The size of the ground state of an algebraically screened charge, from energies alone

In the continuum in three dimensions, H = −½∇² + V(r) in atomic units, with V(r) = −1/(r(1 + 0.2r)³). Without its wavefunction, bound the ground state's kinetic energy ⟨T⟩, ⟨r²⟩, ⟨1/r⟩, the density at the origin, and the polarizability α, defined by the second-order shift −½αF² under a potential Fz. Each gap is relative to the middle of its interval.

Bounds are rounded outwards (lower ones down, upper ones up), and the least transition energy Δ is rounded down. Gaps and other percentages come from the printed numbers.

Validated node counts give −0.1337203 < E < −0.1337202 for the ground state, and find no p level below the threshold 0. So every dipole transition costs at least Δ = 0.13372. The Thomas–Reiche–Kuhn sum Σ(Eₙ − E)|⟨n|z|0⟩|² = 0.5 then gives ⟨r²⟩ ≤ 1.5/Δ ≤ 11.218 and ⟨T⟩ ≥ 3Δ/4 ≥ 0.10029 (Bertlmann–Martin).

For any f, the ground-state energy E(δ) of H + δf is concave in δ, with slope ⟨f⟩ at 0. So ⟨f⟩ lies between (E(δ) − E)/δ and (E − E(−δ))/δ, which need only lower bounds on E(±δ) and the upper bound on E. A numerical wavefunction was used to choose the size of δ, but any δ gives valid bounds.

For f = T, which changes the mass:
δ | E(δ) above | lower | E(−δ) above | upper | gap
0.05 | −0.117812 | 0.318 | −0.151903 | 0.364 | 13%
0.01 | −0.1303682 | 0.3352 | −0.1371630 | 0.3443 | 2.7%
0.002 | −0.1330427 | 0.3387 | −0.1344015 | 0.3407 | 0.59%

For f = r², H − δf is unbounded below, which gives no upper bound:
δ | E(δ) above | lower
0.002 | −0.124180 | 4.77
0.0004 | −0.1316918 | 5.07
0.00008 | −0.1333080 | 5.152

For f = 1/r:
δ | E(δ) above | lower | E(−δ) above | upper | gap
0.02 | −0.117569 | 0.807 | −0.150415 | 0.835 | 3.4%
0.004 | −0.1304461 | 0.8185 | −0.1370161 | 0.8240 | 0.67%
0.0008 | −0.1330637 | 0.8206 | −0.1343777 | 0.8219 | 0.16%

For f = V′ = 125(5 + 4r)/(r²(5 + r)⁴):
δ | E(δ) above | lower | E(−δ) above | upper | gap
0.005 | −0.1272620 | 1.291 | −0.1406075 | 1.378 | 6.5%
0.001 | −0.1323955 | 1.324 | −0.1350622 | 1.342 | 1.4%
0.0002 | −0.1334540 | 1.3310 | −0.1339873 | 1.3355 | 0.34%

From ⟨T⟩ ≤ 0.3407, Heisenberg's inequality gives ⟨r²⟩ ≥ 1.125/⟨T⟩ ≥ 3.3020, and its Coulomb version gives ⟨1/r⟩ ≤ √(⟨T⟩/0.5) ≤ 0.82547. The first is exact for a Gaussian and the second for an exponential. At the uncertified true values, ⟨T⟩ ≈ 0.33969, ⟨r²⟩ ≈ 5.1754 and ⟨1/r⟩ ≈ 0.82126, these two inequalities miss by 36% and 0.36%, while the sum rule misses ⟨r²⟩ by 117% and ⟨T⟩ by 70%.

Altogether 5.152 ≤ ⟨r²⟩ ≤ 11.218. Since α = 2Σ|⟨n|z|0⟩|²/(Eₙ − E), Cauchy–Schwarz with the sum rule gives α ≥ ⟨r²⟩²/2.25 ≥ 11 (Kirkwood), and replacing each denominator by Δ gives α ≤ 2⟨r²⟩/(3Δ) ≤ 56. By Schwinger's identity, |ψ(0)|² = ⟨V′⟩/(2π) is between 0.21183 and 0.21256.

The same steps for other parameters, each with its own small δ:
- V = −1/(r(1 + 0.002r)³) has Δ = 0.37491 and 0.2811 ≤ ⟨T⟩ ≤ 0.502, so 2.241 ≤ ⟨r²⟩ ≤ 4.001, which miss the uncertified 3.0003 by 25% and 33%. Concavity gives ⟨r²⟩ ≥ 2.975, so 3.93 ≤ α ≤ 7.12.
- V = −1/(r(1 + 0.01r)³) has Δ = 0.37312 and 0.2798 ≤ ⟨T⟩ ≤ 0.5012, so 2.244 ≤ ⟨r²⟩ ≤ 4.021, which miss the uncertified 3.0075 by 25% and 34%. Concavity gives ⟨r²⟩ ≥ 2.982, so 3.95 ≤ α ≤ 7.19.
- V = −1/(r(1 + 0.04r)³) has Δ = 0.35176 and 0.2638 ≤ ⟨T⟩ ≤ 0.4906, so 2.293 ≤ ⟨r²⟩ ≤ 4.265, which miss the uncertified 3.1027 by 26% and 37%. Concavity gives ⟨r²⟩ ≥ 3.073, so 4.19 ≤ α ≤ 8.09.
- V = −1/(r(1 + 0.1r)³) has Δ = 0.26978 and 0.2023 ≤ ⟨T⟩ ≤ 0.4465, so 2.519 ≤ ⟨r²⟩ ≤ 5.561, which miss the uncertified 3.5461 by 29% and 57%. Concavity gives ⟨r²⟩ ≥ 3.520, so 5.50 ≤ α ≤ 13.8.